Which approximations are provably too low? One C–O σ bond and one O–H σ bond of cyanic acid with its C–O–H angle at 155°

Cyanic acid (CHNO, SMILES OC#N), with its C–O–H angle set to 155°. Bond lengths in Å: O–C 1.28; O–H 0.96. We keep 4 electrons in 4 localized RHF/6-31G* orbitals, and freeze the other 18. Filled in the mean field: 1 = σ(O–C), 2 = σ(O–H). Empty: 3 = σ*(O–H), 4 = σ*(O–C).
H = Σ h_pq E_pq + ½ Σ (pq|rs) (E_pq E_rs − δ_qr E_ps), where E_pq = a†_p↑ a_q↑ + a†_p↓ a_q↓. It is defined by these rounded integrals, in millihartree, with h_pq = h_qp and (pq|rs) = (qp|rs) = (rs|pq). Any others are small, and are set to zero.
h11 = −3141, h22 = −3073, h33 = −1629, h44 = −1665, h12 = −287, h13 = 55, h14 = −369, h23 = −375, h24 = −17, h34 = −58
(11|11) = 865, (11|22) = 537, (11|33) = 441, (11|44) = 770, (22|22) = 865, (22|33) = 703, (22|44) = 506, (33|33) = 691, (33|44) = 415, (44|44) = 751
(12|12) = 23, (13|13) = 24, (14|14) = 181, (23|23) = 164, (24|24) = 24, (34|34) = 18
(11|12) = 36, (11|13) = −64, (11|14) = 99, (11|23) = 126, (11|24) = 39, (11|34) = −42, (22|12) = 6, (22|13) = 17, (22|14) = 144, (22|23) = 124, (22|24) = −38, (22|34) = −43, (33|12) = −14, (33|13) = 28, (33|14) = 110, (33|23) = 8, (33|24) = −35, (33|34) = −33, (44|12) = 23, (44|13) = −56, (44|14) = 49, (44|23) = 123, (44|24) = 32, (44|34) = −41
(12|13) = 2, (12|14) = 22, (12|23) = 25, (12|24) = 16, (12|34) = 5, (13|14) = −10, (13|23) = −28, (13|34) = 13, (14|23) = 57, (14|24) = −8, (14|34) = −31, (23|24) = −2, (23|34) = −27, (24|34) = 11

Which of several standard estimates of the lowest singlet level are too high, and which too low? A trial state can show that one is too high, but only a lower bound that one is too low. The answer is for this Hamiltonian, not the real molecule. The exact low levels and their states were computed first, by diagonalization. No proof relies on them, but they were used to pose the problem, and help to choose where to start, which bounds to try or keep and when to stop. A ket such as |2ud0⟩ is the normalized, spin-adapted configuration with those occupations n1, n2, …, where u and d are single electrons that raise and lower the running spin by ½ (Condon–Shortley phases, creators in orbital order). Numbers are shown rounded, so 0.00 need not be exactly zero, and bounds are rounded outwards. Any number whose inputs aren't all shown comes from unrounded values, and a list of the lowest or largest may stop within a tie.

Setting up
E₁ ≤ E₂ ≤ … are the levels of H on the 20 singlet configurations of 4 electrons.
Measure energies from ⟨2200|H|2200⟩ = 2h11 + 2h22 + (11|11) + (22|22) + 4(11|22) − 2(12|12) = −2·3141 − 2·3073 + 865 + 865 + 4·537 − 2·23 = −8596. The mean field of |2200⟩, F_pq = h_pq + Σ_r n_r [(pq|rr) − ½(pr|rq)], has F11 = −1225, F22 = −1157, F33 = 471, F44 = 682, F12 = −245 and F34 = −216, with the rest at most 2 in size.
The lowest diagonal energies:
  |2200⟩ at 0
  ⟨2ud0|H|2ud0⟩ = F33 − F22 − (22|33) + 2(23|23) = 471 + 1157 − 703 + 2·164 = 1253 (σ(O–H) → σ*(O–H))
  ⟨u2d0|H|u2d0⟩ = F33 − F11 − (11|33) + 2(13|13) = 471 + 1225 − 441 + 2·24 = 1303 (σ(O–C) → σ*(O–H))
  |2u0d⟩ at 1381

The estimates (all computed, from |2200⟩)
  MP2: −22.0
  Epstein–Nesbet second order: −181²/2712 − 164²/2328 − 99²/2615.5 − … = −29.89
  Davidson's correction: CISD gives −29.30 with the weight 0.988 on |2200⟩, and (2 − 0.988) times that is −29.65
  linearized CCSD: −29.66
  CCSD: −29.44
  CCSD(T): −29.47

A trial state for E₁
Let ψ be the normalized lowest state in a trial space of selected configurations, with the mean μ (an upper bound), the residual r = (H − μ)ψ and the variance σ² = |r|². Select |2200⟩. Then μ = 0.0 and σ² = 75700.

To second order, E₁ ≈ −30. So try to prove E₁ < −22, which takes an upper bound on E₁.

Improving the trial state for E₁
Adding a configuration f, with residual r and Δ = H_ff − μ, should lower μ by the second-order gain √(Δ²/4 + r²) − Δ/2 ≈ r²/Δ. Each addition cancels its share of σ², but brings new residuals.
Candidates to add:
  |2020⟩ (σ(O–H)² → σ*(O–H)²): r = 164, Δ = 2328, gain 11, share 36%
  |uudd⟩ (σ(O–C) σ(O–H) → σ*(O–H) σ*(O–C)): r = 99, Δ = 2615.5, gain 3.7, share 13%
  |udud⟩: r = −57, Δ = 2304.5, gain 1.4, share 4%
  |0202⟩ (σ(O–C)² → σ*(O–C)²): r = 181, Δ = 2712, gain 12, share 43%
This step's goal is to bring the upper bound on E₁ below −22.1. Steps of one configuration were tried first, but the best falls short of that. Add |2020⟩ and |0202⟩, the best two of these for μ. Then μ = −23.4 and σ² = 16800.

Hence E₁ ≤ −23.4, which is below −22. So MP2 is too high.

To second order, E₁ ≈ −29.9. So try to prove E₁ < −29.44, which takes an upper bound on E₁.

Improving the trial state for E₁
Candidates to add:
  |ud20⟩ (σ(O–C) σ(O–H) → σ*(O–H)²): r = 0.995·40 + 0.069·355 = 64, Δ = 2498, gain 1.6, share 24%
  |uudd⟩: r = 0.995·99 − 0.069·99 − 0.066·99 = 85, Δ = 2639, gain 2.7, share 43%
  |udud⟩: r = −0.995·57 + 0.069·47 + 0.066·47 = −50, Δ = 2328, gain 1.1, share 15%
  |ud02⟩: r = 0.066·321 + 0.995·11.3 = 32.4, Δ = 2733, gain 0.38, share 6%
This step's goal is to bring the upper bound on E₁ below −29.8. Steps of up to five configurations, from a longer list, were tried, but the best of each size falls short of that, so settle for a smaller one. Add |ud20⟩, |uudd⟩ and |udud⟩, the best three of these for μ. Then μ = −28.3 and σ² = 3460.
The largest |r| are 31 on |0220⟩, 28 on |ud02⟩ and 27 on |0022⟩. Totals above each cut:
  above 20: four configurations, gain 0.85, share 84%
  above 10: six configurations, gain 1.0, share 92%
  above 5: 11 configurations, gain 1.1, share 99.1%
  above 1: 14 configurations, gain 1.1, share 100%
This step's goal is to bring the upper bound on E₁ below −29.46. Of the cuts on |r| that were tried (30, 20, 10 and 5), take the highest that meets the goal. Add all above 5, which takes the trial space from six to 17 configurations. Then μ = −29.49 and σ² = 7.33. Rounded up more finely, the kept trial state's energy gives E₁ ≤ −29.486.

Hence E₁ ≤ −29.486, which is below −29.47. So CCSD and CCSD(T) are too high.

To second order, E₁ ≈ −29.5. So try to prove E₁ > −29.89, which takes a lower bound on E₁.

A lower bound on E₁
Gershgorin's theorem, with positive weights w, comes from a square (w_g c_f ± w_f c_g)² in the amplitudes of each two coupled configurations. Outside a chosen model space, it puts H above the diagonal matrix G_f = H_ff − R_f/w_f, with R_f = Σ |H_fg| w_g over the others outside. If the model space has m configurations, then by min-max level m + 1 is at least the lowest row G_f.
Take an empty model space. Equal weights give:
  |2200⟩: 0 − (181 to |0202⟩ + 164 to |2020⟩ + 98.73 to |uudd⟩ + 178.54 to 10 others) = −622.3
  |2ud0⟩: 1253 − (203 to |u2d0⟩ + 181 to |0ud2⟩ + 177 to |2u0d⟩ + 577 to 14 others) = 115
The other 18 rows are at least 134. So E₁ ≥ −623. No weights can lift every row above a configuration's second-order energy, the lowest root of t = H_ff − Σ H_fg²/(H_gg − t), since each neighbour g needs w_g ≥ |H_fg| w_f/(H_gg − t). The lowest root, for |2200⟩, is t = 0 − 181²/(2712 − t) − 164²/(2328 − t) − 99²/(2615.5 − t) − … = −30. So weights can't show that E₁ ≥ −29.

A lower bound on E₂
Bounds on E₂, E₃, E₄ and E₅ were sought with four model spaces from a greedy search, and the one below was picked for a wide gap, favouring fewer states to follow.
Take |2200⟩ as the model space. Equal weights give:
  |2ud0⟩: 1253 − (203 to |u2d0⟩ + 181 to |0ud2⟩ + 177 to |2u0d⟩ + 575.1 to 13 others) = 116.9
  |u2d0⟩: 1303 − (203 to |2ud0⟩ + 194 to |u20d⟩ + 130 to |0220⟩ + 465 to 13 others) = 311
  |udud⟩: 2304.5 − (359.2 to |02ud⟩ + 316.8 to |20ud⟩ + 257.2 to |uudd⟩ + 1180 to 15 others) = 191
The other 16 rows are at least 450. So E₂ ≥ 116. The lowest root, for |2ud0⟩, is t = 1253 − 203²/(1303 − t) − 177²/(1381 − t) − 109²/(1499 − t) − … = 984. The true limit for weights is 787 (computed), the lowest level outside the model space if every coupling is made negative. To reach a target t, start at w = 1 and keep raising each weight to the first whole number above R_f/(H_ff − t).
Take the target t = 700, which bisection finds to be the highest multiple of 50 that weights of up to 20 reach. Five rows fall short, the worst needing 1136/553 = 2.1 for |2ud0⟩, 992/603 = 1.6 for |u2d0⟩ and 922/681 = 1.4 for |2u0d⟩. The weights settle at 10 for |2ud0⟩; 9 for |u2d0⟩; 7 for |2u0d⟩ and |u20d⟩; 4 for |udud⟩; 3 for |2020⟩ and |ud20⟩; 2 for 8 more; 1 elsewhere. For example:
  |2ud0⟩: 1253 − (203·9 to |u2d0⟩ + 177·7 to |2u0d⟩ + 2253 to 14 others)/10 = 721
  |u2d0⟩: 1303 − (203·10 to |2ud0⟩ + 194·7 to |u20d⟩ + 1463 to 14 others)/9 = 764
So E₂ ≥ 700. If the first level is E and the second is at least β > μ, then ⟨(H − E)(H − β)⟩ ≥ 0 gives Temple's bound E ≥ μ − σ²/(β − μ), whose last term is the loss. With β = 700, E₁ ≥ −29.4864 − 7.33/729 = −29.4965.

Hence E₁ ≥ −29.4965, which is above −29.65. So Epstein–Nesbet second order, Davidson's correction and linearized CCSD are too low.

Result
E₁ lies in [−29.4965, −29.4864], which bounds each estimate's error:
  MP2, at −21.99: [7.4, 7.6], too high
  Epstein–Nesbet second order, at −29.89: [−0.41, −0.39], too low
  Davidson's correction, at −29.65: [−0.17, −0.15], too low
  linearized CCSD, at −29.66: [−0.18, −0.16], too low
  CCSD, at −29.44: [0.04, 0.06], too high
  CCSD(T), at −29.47: [0.01, 0.03], too high
Diagonalization gives E₁ = −29.4891 (computed).

A second case: one C–O σ bond and one O–H σ bond of cyanic acid with its C–O–H angle at 95°

Cyanic acid (CHNO, SMILES OC#N), with its C–O–H angle set to 95°. Bond lengths in Å: O–C 1.28; O–H 0.97. We keep 4 electrons in 4 localized RHF/6-31G* orbitals, and freeze the other 18. Filled in the mean field: 1 = σ(O–C), 2 = σ(O–H). Empty: 3 = σ*(O–H), 4 = σ*(O–C).
Now H has these integrals:
h11 = −3245, h22 = −2949, h33 = −1727, h44 = −1771, h12 = −310, h13 = −87, h14 = −324, h23 = −319, h24 = −52, h34 = −37
(11|11) = 879, (11|22) = 583, (11|33) = 493, (11|44) = 765, (22|22) = 824, (22|33) = 693, (22|44) = 545, (33|33) = 670, (33|44) = 466, (44|44) = 729
(12|12) = 38, (13|13) = 20, (14|14) = 182, (23|23) = 175, (24|24) = 26, (34|34) = 16
(11|12) = 13, (11|13) = 30, (11|14) = 81, (11|23) = 131, (11|24) = 25, (11|34) = −6, (22|12) = 55, (22|13) = 27, (22|14) = 132, (22|23) = 80, (22|24) = 12, (22|34) = −7, (33|12) = 38, (33|13) = 16, (33|14) = 102, (33|23) = −6, (33|24) = 6, (33|34) = −10, (44|12) = 2, (44|13) = 20, (44|14) = 47, (44|23) = 125, (44|24) = 16, (44|34) = −14
(12|13) = 23, (12|14) = 11, (12|23) = −2, (12|24) = 21, (12|34) = 17, (13|14) = 3, (13|23) = 7, (13|24) = 17, (13|34) = 14, (14|23) = 69, (14|24) = −14, (14|34) = 1, (23|24) = −6, (23|34) = −2, (24|34) = 17

Which of several standard estimates of the lowest singlet level are too high, and which too low? A trial state can show that one is too high, but only a lower bound that one is too low. Again the exact levels and states were used to pose the problem, and help to choose where to start, which bounds to try or keep and when to stop.

Setting up
E₁ ≤ E₂ ≤ … are the levels of H on the 20 singlet configurations of 4 electrons.
Measure energies from ⟨2200|H|2200⟩ = 2h11 + 2h22 + (11|11) + (22|22) + 4(11|22) − 2(12|12) = −2·3245 − 2·2949 + 879 + 824 + 4·583 − 2·38 = −8429. The mean field of |2200⟩ has F11 = −1238, F22 = −997, F33 = 450, F44 = 641, F12 = −242 and F34 = −60, with the rest at most 1 in size.
The lowest diagonal energies:
  |2200⟩ at 0
  ⟨2ud0|H|2ud0⟩ = F33 − F22 − (22|33) + 2(23|23) = 450 + 997 − 693 + 2·175 = 1104 (σ(O–H) → σ*(O–H))
  ⟨2u0d|H|2u0d⟩ = F44 − F22 − (22|44) + 2(24|24) = 641 + 997 − 545 + 2·26 = 1145 (σ(O–H) → σ*(O–C))
  |u2d0⟩ at 1235

The estimates (all computed, from |2200⟩)
  MP2: −24.9
  Epstein–Nesbet second order: −175²/1966 − 182²/2670 − 86²/2134.5 − … = −35.42
  Davidson's correction: CISD gives −33.49 with the weight 0.986 on |2200⟩, and (2 − 0.9856) times that is −33.97
  linearized CCSD: −33.99
  CCSD: −33.71
  CCSD(T): −33.73

A trial state for E₁
Select |2200⟩. Then μ = 0.0 and σ² = 80900.

To second order, E₁ ≈ −35. So try to prove E₁ < −24.9, which takes an upper bound on E₁.

Improving the trial state for E₁
Candidates to add:
  |2020⟩ (σ(O–H)² → σ*(O–H)²): r = 175, Δ = 1966, gain 15, share 38%
  |uudd⟩ (σ(O–C) σ(O–H) → σ*(O–H) σ*(O–C)): r = 90, Δ = 2429.5, gain 3.3, share 10%
  |udud⟩: r = −86, Δ = 2134.5, gain 3.5, share 9%
  |0202⟩ (σ(O–C)² → σ*(O–C)²): r = 182, Δ = 2670, gain 12, share 41%
This step's goal is to bring the upper bound on E₁ below −25. Steps of one configuration were tried first, but the best falls short of that. Add |2020⟩ and |0202⟩, the best two of these for μ. Then μ = −27.6 and σ² = 15300.

Hence E₁ ≤ −27.6, which is below −24.9. So MP2 is too high.

To second order, E₁ ≈ −34.10. So try to prove E₁ < −33.71, which takes an upper bound on E₁.

Improving the trial state for E₁
Candidates to add:
  |2002⟩: r = 0.994·26 − 0.067·38 − 0.087·16 = 22, Δ = 2729, gain 0.18, share 3%
  |uudd⟩: r = 0.994·90.1 − 0.087·120 − 0.067·120 = 71.1, Δ = 2457, gain 2.1, share 33%
  |udud⟩: r = −0.994·86 + 0.087·35 + 0.067·35 = −80, Δ = 2162, gain 3.0, share 42%
  |ud02⟩ (σ(O–C) σ(O–H) → σ*(O–C)²): r = 0.0671·335 + 0.994·19.8 = 42.2, Δ = 2483, gain 0.72, share 12%
This step's goal is to bring the upper bound on E₁ below −34. Steps of up to five configurations, from a longer list, were tried, but the best of each size falls short of that, so settle for a smaller one. Add |uudd⟩, |udud⟩ and |ud02⟩, the best three of these for μ. Then μ = −32.76 and σ² = 2860.
The largest |r| are 32 on |0022⟩, 29 on |2002⟩ and 17 on |0220⟩. Totals above each cut:
  above 30: one configuration, gain 0.22, share 37%
  above 20: two configurations, gain 0.54, share 67%
  above 10: seven configurations, gain 0.95, share 99%
  above 3: nine configurations, gain 0.97, share 99.7%
This step's goal is to bring the upper bound on E₁ below −33.7. Of the cuts on |r| that were tried (30, 20 and 10), take the highest that meets the goal. Add all above 10, which takes the trial space from six to 13 configurations. Then μ = −33.7 and σ² = 25.4. Rounded up more finely, the kept trial state's energy gives E₁ ≤ −33.73.

Hence E₁ ≤ −33.73, which is below −33.71. So CCSD is too high.

To second order, E₁ ≈ −33.7. So try to prove E₁ > −35.42, which takes a lower bound on E₁. Onsager's argument and a polynomial in the occupations were tried for a direct bound on E₁, without success.

A lower bound on E₂
Bounds on E₂, E₃, E₄ and E₅ were sought with 291 choices of the squares to drop, and the one below was picked for a wide gap, favouring fewer states to follow. Another on E₂ reached β = 400 (computed), but the simpler proof is kept. For any occupations ν, put ρ_pp = n_p − ν_p and, for p < q, ρ_pq = E_pq + E_qp. With a and b running over these pairs, H = c + Σ u_a ρ_a + W, where W = ½ Σ (a|b) ρ_a ρ_b and u_pq = h_pq + Σ_r [ν_r (pq|rr) − ½(pr|rq)]. Any part of W with a positive definite matrix is a sum of squares and can be dropped, as in Onsager's argument.
Take ν from |2200⟩, so that u_pq = F_pq + ½ Σ_r (ν_r − 1)(pr|rq):
  u11 = −1238 + ½(879 + 38 − 20 − 182) = −880.5
  u22 = −997 + ½(38 + 824 − 175 − 26) = −666.5
  u33 = 450 + ½(20 + 175 − 670 − 16) = 204.5
  u44 = 641 + ½(182 + 26 − 16 − 729) = 372.5
  u12 = −242 + ½(13 + 55 − 7 + 14) = −204.5
  u14 = 0 + ½(81 + 21 − 14 − 47) = 20.5
  u23 = 0 + ½(23 + 80 + 6 − 17) = 46
  u13 = 4.5, u24 = 3.5, u34 = −49.5
There W has the mean ½ Σ (pq|pq)⟨ρ_pq²⟩ = 20 + 182 + 175 + 26 = 403, so c = −403. The matrix (a|b) is positive definite, by an exact check, so W ≥ 0. That leaves the one-electron operator 2691 + Σ u_pq E_pq. Rotating the orbitals to diagonalize u turns its diagonal into −1005.2, −544.6, 193.4 and 386.4. The lowest fillings in this sector:
  2200, one singlet: 2691 − 2·1005.2 − 2·544.6 = −408.6
  2110, one singlet: −408.6 + 544.6 + 193.4 = 329.4
  2101, one singlet: −408.6 + 544.6 + 386.4 = 522.4
So E₁ ≥ −409 and E₂ ≥ 329. With β = 329, E₁ ≥ −33.7303 − 25.4/363 = −33.801.

Hence E₁ ≥ −33.801, which is above −33.97. So Epstein–Nesbet second order, Davidson's correction and linearized CCSD are too low.

To second order, E₁ ≈ −33.749. So try to prove E₁ < −33.73, which takes an upper bound on E₁.

Improving the trial state for E₁
The largest |r| are 4.3 on |u2d0⟩, 1.7 on |u20d⟩ and 1.2 on |u0d2⟩. Add all above 3, which takes the trial space from 13 to 14 configurations. Then μ = −33.7455 and σ² = 5.84. So E₁ ≥ −33.74548 − 5.84/363 = −33.7616.

Hence E₁ ≤ −33.7454, which is below −33.73. So CCSD(T) is too high.

Result
E₁ lies in [−33.7616, −33.7454], which bounds each estimate's error:
  MP2, at −24.86: [8.8, 9.0], too high
  Epstein–Nesbet second order, at −35.42: [−1.68, −1.65], too low
  Davidson's correction, at −33.973: [−0.23, −0.21], too low
  linearized CCSD, at −33.99: [−0.25, −0.22], too low
  CCSD, at −33.71: [0.03, 0.06], too high
  CCSD(T), at −33.733: [0.01, 0.03], too high
Diagonalization gives E₁ = −33.7489 (computed).